Quantum Max Cut on a hexagonal bipyramid, with weights

On 8 qubits, hᵢⱼ = (1 − SWAPᵢⱼ)/2 projects on a singlet. Bound the top eigenvalue λ of Σ w hᵢⱼ over the 18 edges:
w = 3 on 2–7, 4–7, 6–7
w = 2 on 1–7, 2–8, 3–7, 4–8, 5–7, 6–8
w = 1 on 1–2, 1–6, 1–8, 2–3, 3–4, 3–8, 4–5, 5–6, 5–8

Bounds are rounded outwards (lower ones down, upper ones up). Percentages come from the printed bounds, and the share of λ that the matching achieves is rounded down.

Any state's score bounds λ from below. A maximum cut, {1…6} | {7,8}, misses 1–2, 1–6, 2–3, 3–4, 4–5, 5–6, and scores 24/2 as a product state. Singlets on the matching 1–2, 4–7, 6–8 leave 1/4 on the other edges, and score 6 + 24/4 = 12.

From above, a star of d edges has Σh ≤ (d+1)/2, so the positive parts of 2⟨h⟩ − 1 form a fractional matching. Its dual, yᵢ + yⱼ ≥ w with y = 2 on {7} and 1 on {2,4,6,8} (0 elsewhere), gives λ ≤ (30 + 6)/2 = 18.

Squares of Hermitian operators are nonnegative, and expand by h² = h and {hᵢⱼ, hᵢₖ} = (hᵢⱼ + hᵢₖ − hⱼₖ)/2. Images are under the 6 symmetries generated by (2 6)(3 5) and (1 3)(4 6).
  (10 − 4(h₁₂ + h₂₃) − 5(h₂₇ + h₂₈))² = 100 − 36(h₁₂ + h₂₃) − 42.5(h₂₇ + h₂₈) − 8h₁₃ − 10(h₁₇ + h₁₈ + h₃₇ + h₃₈) − 12.5h₇₈, weight 1, 3 images
  (8 − 2(h₁₇ + h₃₇ + h₅₇) − 3(h₂₇ + h₄₇ + h₆₇))² ≤ 64 − 15(h₁₇ + h₃₇ + h₅₇) − 21(h₂₇ + h₄₇ + h₆₇) − 3(h₁₂ + h₁₆ + h₂₃ + h₃₄ + h₄₅ + h₅₆) (non-edges dropped), weight 8
  (2 − (h₂₈ + h₄₈ + h₆₈))² = 4 − 2(h₂₈ + h₄₈ + h₆₈) − 0.5(h₂₄ + h₂₆ + h₄₆), weight 4
  (5 − (h₁₈ + h₃₈ + h₅₈) − 2(h₂₈ + h₄₈ + h₆₈))² ≤ 25 − 5(h₁₈ + h₃₈ + h₅₈) − 9(h₂₈ + h₄₈ + h₆₈) − (h₁₂ + h₁₆ + h₂₃ + h₃₄ + h₄₅ + h₅₆) (non-edges dropped), weight 10
The weighted sum is ≥ 0, with constant 3×100 + 8×64 + 4×4 + 10×25 = 1078. Dropping non-edges, each coefficient of −h should reach 70w:
  1–2, 1–6, 2–3, 3–4, 4–5, 5–6: 36 + 8×3 + 10×1 = 70
  1–7, 3–7, 5–7: 2×10 + 8×15 = 140
  1–8, 3–8, 5–8: 2×10 + 10×5 = 70
  2–7, 4–7, 6–7: 42.5 + 8×21 = 210.5
  2–8, 4–8, 6–8: 42.5 + 4×2 + 10×9 = 140.5
So λ ≤ 1078/70 = 15.4.

Diagonalization certifies 14.43709 ≤ λ ≤ 14.43710. Measured from the lower end, the stars are 25% off and these squares 6.7%. At level k of a hierarchy, a semidefinite program finds the best sum of squares of degree-k polynomials in Paulis or swaps:
  Pauli level 1 (9 moments): λ ≤ 21.0428, 46% off
  swap level 1 (53 moments): λ ≤ 14.5921, 1.1% off
  Pauli level 2 (53 moments): λ ≤ 14.5460, 0.75% off
  swap level 1 plus products of two edges (140 moments, 0.3 s): λ ≤ 14.43710, <0.001% off

Uncertified ⟨h⟩ at swap level 1 (in brackets, the top eigenstate), for one edge of each symmetry class: 0.41 (0.38) on 1–2, 0.35 (0.34) on 1–7, 0.30 (0.29) on 1–8, 0.60 (0.60) on 2–7, 0.62 (0.63) on 2–8.

Total spin 4 scores 0. For each lower total spin S, the top eigenvalue, and its bound from swap level 1 with ⟨hS²⟩ = S(S+1)⟨h⟩ imposed:
  S = 3, irrep [7,1], dimension 8 − 1 = 7: x/2 ≈ 9.147, where x³ − 36x² + 400x − 1392 = 0; bound 9.148
  S = 2, irrep [6,2], dimension 28 − 8 = 20: 14.190; bound 14.191
  S = 1, irrep [5,3], dimension 56 − 28 = 28: 14.437; bound 14.525
  S = 0, irrep [4,4], dimension 70 − 56 = 14: 14; bound 14.038
Only S = 1 has a bound reaching λ.

By the printed squares alone, the matching achieves 12/15.4 ≥ 77.9% of λ.